Anisotropic chiral Rabi model: bounds on ⟨a†a⟩

A doublet (σz = ±1, σ₊ = σ₋† = |↑⟩⟨↓|) couples to untruncated oscillators a and b. In units of a's quantum,
H = a†a + b†b + 2.5σz + 0.6(aσ₊ + a†σ₋) + 1.5(b†σ₊ + bσ₋).
Enclose ⟨a†a⟩ in the lowest of the states that H connects to |0,1,↓⟩ (no quanta in a, one in b).

Bounds are rounded outwards (lower ones down, upper ones up), and pivots are rounded down. Widths come from the printed numbers.

aσ₊ annihilates |0,1,↓⟩, and b†σ₊ and a†σ₋ alternately generate |0,1,↓⟩, |0,2,↑⟩, |1,2,↓⟩, |1,3,↑⟩, |2,3,↓⟩, …. In this chain d(n) = ⟨n|H|n⟩ and β(n) = ⟨n−1|H|n⟩², counting sites from 0.
|j,j+1,↓⟩: d(2j) = j + (j+1) − 2.5 = 2j − 1.5, β(2j) = 0.36j.
|j,j+2,↑⟩: d(2j+1) = j + (j+2) + 2.5 = 2j + 4.5, β(2j+1) = 2.25(j+2).
Thus d = −1.5, 4.5, 0.5, 6.5, 2.5, 8.5, 4.5, 10.5, … and β = 0, 4.5, 0.36, 6.75, 0.72, 9, 1.08, 11.25, ….

The lowest state is a trial state for H + εa†a, whose lowest level therefore obeys E(ε) ≤ E(0) + ε⟨a†a⟩. So E(0) is needed from above, and E(±ε) from below. The state ψ = (200, −65, 21, −6, 1) has Σψ² = 44703 and Σdψ² = −60000 + 19012.5 + 220.5 + 234 + 2.5 = −40530.5, and the links subtract 2(13000√4.5 + 1365√0.36 + 126√6.75 + 6√0.72) ≥ 57457.2, so ⟨H⟩ ≤ (−40530.5 − 57457.2)/44703 ≤ −2.1919. Its own value of a†a, (441 + 36 + 2)/44703 ≈ 0.0107, is no bound.

For ε = 0.05, d(2j) = 2.05j − 1.5 and d(2j+1) = 2.05j + 4.5. For any weight q > 0, a link can lower the energy by at most qψ(n)² + (β/q)ψ(n−1)², by a completed square. So H ≥ diag R, with R(n) = d(n) − q(n) − β(n+1)/q(n+1) and q(0) = 0. The weights q(2j) = j and q(2j+1) = 1.5(j+2) give
R(2j) = 2.05j − 1.5 − j − 1.5 = 1.05j − 3,
R(2j+1) = 2.05j + 4.5 − 1.5(j+2) − 0.36 = 0.55j + 1.14.
Beyond site 4, R(n) ≥ R(6) = 0.15 ≥ x = −2.1917, so there the pivots of H − x, eliminated inwards by p(n) = d(n) − x − β(n+1)/p(n+1), are at least q(n). From q(5) = 6, rounding down:
p(4): 4.7917 − 9/6 → 3.2917
p(3): 8.7417 − 0.72/3.2917 → 8.5229
p(2): 2.7417 − 6.75/8.5229 → 1.9497
p(1): 6.6917 − 0.36/1.9497 → 6.507
p(0): 0.6917 − 4.5/6.507 → 0.0001
All are positive, so E(0.05) ≥ −2.1917.

For ε = −0.05, d(2j) = 1.95j − 1.5 and d(2j+1) = 1.95j + 4.5. The same q gives R(2j) = 0.95j − 3 and R(2j+1) = 0.45j + 1.14. Beyond site 4, R(n) ≥ R(6) = −0.15 ≥ x = −2.1928, and from q(5) = 6:
p(4): 4.5928 − 9/6 → 3.0928
p(3): 8.6428 − 0.72/3.0928 → 8.41
p(2): 2.6428 − 6.75/8.41 → 1.8401
p(1): 6.6928 − 0.36/1.8401 → 6.4971
p(0): 0.6928 − 4.5/6.4971 → 0.0001
So E(−0.05) ≥ −2.1928.

Hence ⟨a†a⟩ ≥ (−2.1917 + 2.1919)/0.05 = 0.004 and ⟨a†a⟩ ≤ (−2.1919 + 2.1928)/0.05 = 0.018. With more digits in the energies, and ⟨a†a⟩ ≈ 0.0105 as the scale:
last site kept | ε | lower | upper | width/⟨a†a⟩
2 | ±0.1 | −0.14 | 0.19 | 31
2 | ±0.01 | −1.58 | 1.63 | 306
2 | ±0.001 | −16.0 | 16.1 | 3057
4 | ±0.1 | 0.0093 | 0.0119 | 0.25
4 | ±0.01 | 0.004 | 0.018 | 1.3
4 | ±0.001 | −0.06 | 0.08 | 13
8 | ±0.1 | 0.0098 | 0.0112 | 0.13
8 | ±0.01 | 0.01042 | 0.01056 | 0.013
8 | ±0.001 | 0.010484 | 0.010498 | 0.0013

The curvature −E″(0) ≈ 0.013 adds about 0.013|ε| to the width at small ε, while errors in the energies are divided by |ε|. From the row with last site 8 and ε = ±0.001, 0.010484 ≤ ⟨a†a⟩ ≤ 0.010498.